The order of the levels of a potential that changes its power

In the continuum in three dimensions, H = −∇² + V(r) (ħ = 1, mass ½), with V(r) = 0.5(1 + r²)^(3/4). A level's label starts with its number of radial nodes plus one. In what order do the lowest levels come, and how short a proof does each step have?

Bounds are rounded outwards (lower ones down, upper ones up), and each staircase's heights away from the curve that it bounds, sometimes with an extra margin. Gaps between levels come from the printed numbers.

At a fixed energy ε, the reduced radial function obeys w″ = Qw, with Q = ℓ(ℓ + 1)/r² + (V − ε). By Sturm's theorem its zeros count the sector's levels below ε, and raising Q can only remove zeros. So a staircase above Q can prove that one level is below ε, and a staircase below Q that the next is above. The table lists consecutive levels from a validated integration, with the running number of states, not counting spin. It then gives the uncertified kinetic energy, the gap to the next level, between the middles of their intervals and relative to the lower one's kinetic energy, a separating ε, and the fewest steps found for the two staircases, with at most 60 each and round radii.

level | E between | states | ⟨T⟩ | gap | ε | steps
1s | 2.1205 and 2.1206 | 1 | 0.749 | 133% | 2.6 | 5 + 2
1p | 3.117 and 3.118 | 4 | 1.19 | 75% | 3.6 | 8 + 5
2s | 4.0123 and 4.0124 | 5 | 1.58 | 3.8% | – | none found
1d | 4.0719 and 4.0720 | 10 | 1.62 | 52% | 4.5 | 8 + 8
2p | 4.9197 and 4.9198 | 13 | 1.98 | 3.7% | – | none found
1f | 4.9938 and 4.9939 | 20 | 2.02 | 38% | 5.4 | 8 + 8
3s | 5.7660 and 5.7661 | 21 | 2.35 | 1.8% | – | none found
2d | 5.8085 and 5.8086 | 26 | 2.37 | 3.4% | – | none found
1g | 5.8901 and 5.8902 | 35 | 2.41 | – | – | –

Three of these pairs of staircases are written out below. On a step of height ±k², let a be k times its length. Then y = w′/w becomes k(y + k tanh a)/(k + y tanh a) for +k², and k(y − k tan a)/(k + y tan a) for −k². w starts at zero, and the last step adds a zero if it's entered with y < −k. A wall is an infinitely high step, which starts w at zero or ends the count. Each row gives the radius where a step ends, its height (proved in interval arithmetic), a, the new y and the zeros so far. The proof itself uses unrounded a and y.

For 1p < 3.6, Q = 2/r² − 3.6 + 0.5(1 + r²)^(3/4), and a staircase above Q must give at least one zero:
r | height | a | y | zeros
0.44 | wall | – | ∞ | 0
0.82 | 7.31 | 1.027 | 3.498 | 0
1.2 | 0.11 | 0.1260 | 1.524 | 0
2.3 | −1.23 | 1.220 | −0.3167 | 0
2.8 | −0.78 | 0.4416 | −0.8841 | 0
3.4 | −0.09 | 0.1800 | −2.024 | 0
5 | 2.24 | 2.395 | 1.673 | 1
∞ | wall | – | – | 1

For 2s > 3.6, Q = 0.5(1 + r²)^(3/4) − 3.6, and a staircase below Q must give at most one zero:
r | height | a | y | zeros
2.15 | −3.11 | 3.792 | 2.320 | 1
2.75 | −1.78 | 0.8005 | 0.3384 | 1
3.3 | −1.1 | 0.5768 | −0.2843 | 1
4 | −0.4 | 0.4427 | −0.7425 | 1
∞ | 0.58 | – | k ≈ 0.7616 | 1

For 1d < 4.5, Q = 6/r² − 4.5 + 0.5(1 + r²)^(3/4), and a staircase above Q must give at least one zero:
r | height | a | y | zeros
0.85 | wall | – | ∞ | 0
1.35 | 4.56 | 1.068 | 2.708 | 0
1.75 | −0.11 | 0.1327 | 1.275 | 0
2.9 | −1.1 | 1.206 | −0.3520 | 0
3.4 | −0.64 | 0.4000 | −0.8480 | 0
4.1 | 0.2 | 0.3130 | −1.676 | 0
5.5 | 2.31 | 2.128 | 2.764 | 1
∞ | wall | – | – | 1

For 2p > 4.5, Q = 2/r² − 4.5 + 0.5(1 + r²)^(3/4), and a staircase below Q must give at most one zero:
r | height | a | y | zeros
0.56 | 2.49 | 0.8837 | 2.228 | 0
0.92 | −1.35 | 0.4183 | 0.9240 | 0
2.85 | −2.43 | 3.009 | 1.230 | 1
3.3 | −1.63 | 0.5745 | 0.2486 | 1
3.7 | −1.12 | 0.4233 | −0.2064 | 1
4.1 | −0.61 | 0.3124 | −0.5015 | 1
4.8 | −0.05 | 0.1565 | −0.8308 | 1
∞ | 1.01 | – | k ≈ 1.005 | 1

For 1f < 5.4, Q = 12/r² − 5.4 + 0.5(1 + r²)^(3/4), and a staircase above Q must give at least one zero:
r | height | a | y | zeros
1.2 | wall | – | ∞ | 0
1.75 | 3.91 | 1.088 | 2.484 | 0
2.25 | −0.05 | 0.1118 | 1.094 | 0
3.3 | −1.09 | 1.096 | −0.3085 | 0
3.8 | −0.67 | 0.4093 | −0.7933 | 0
4.4 | 0.02 | 0.08485 | −1.488 | 0
5.6 | 1.77 | 1.596 | 8.707 | 1
∞ | wall | – | – | 1

For 3s > 5.4, Q = 0.5(1 + r²)^(3/4) − 5.4, and a staircase below Q must give at most two zeros:
r | height | a | y | zeros
1.75 | −4.91 | 3.878 | 2.446 | 1
2.25 | −3.97 | 0.9962 | −0.2182 | 1
3.4 | −3.47 | 2.142 | 2.266 | 2
3.9 | −2.07 | 0.7194 | 0.4226 | 2
4.3 | −1.37 | 0.4682 | −0.1431 | 2
4.8 | −0.77 | 0.4387 | −0.6009 | 2
5.4 | 0.02 | 0.08485 | −0.9197 | 2
∞ | 1.03 | – | k ≈ 1.015 | 2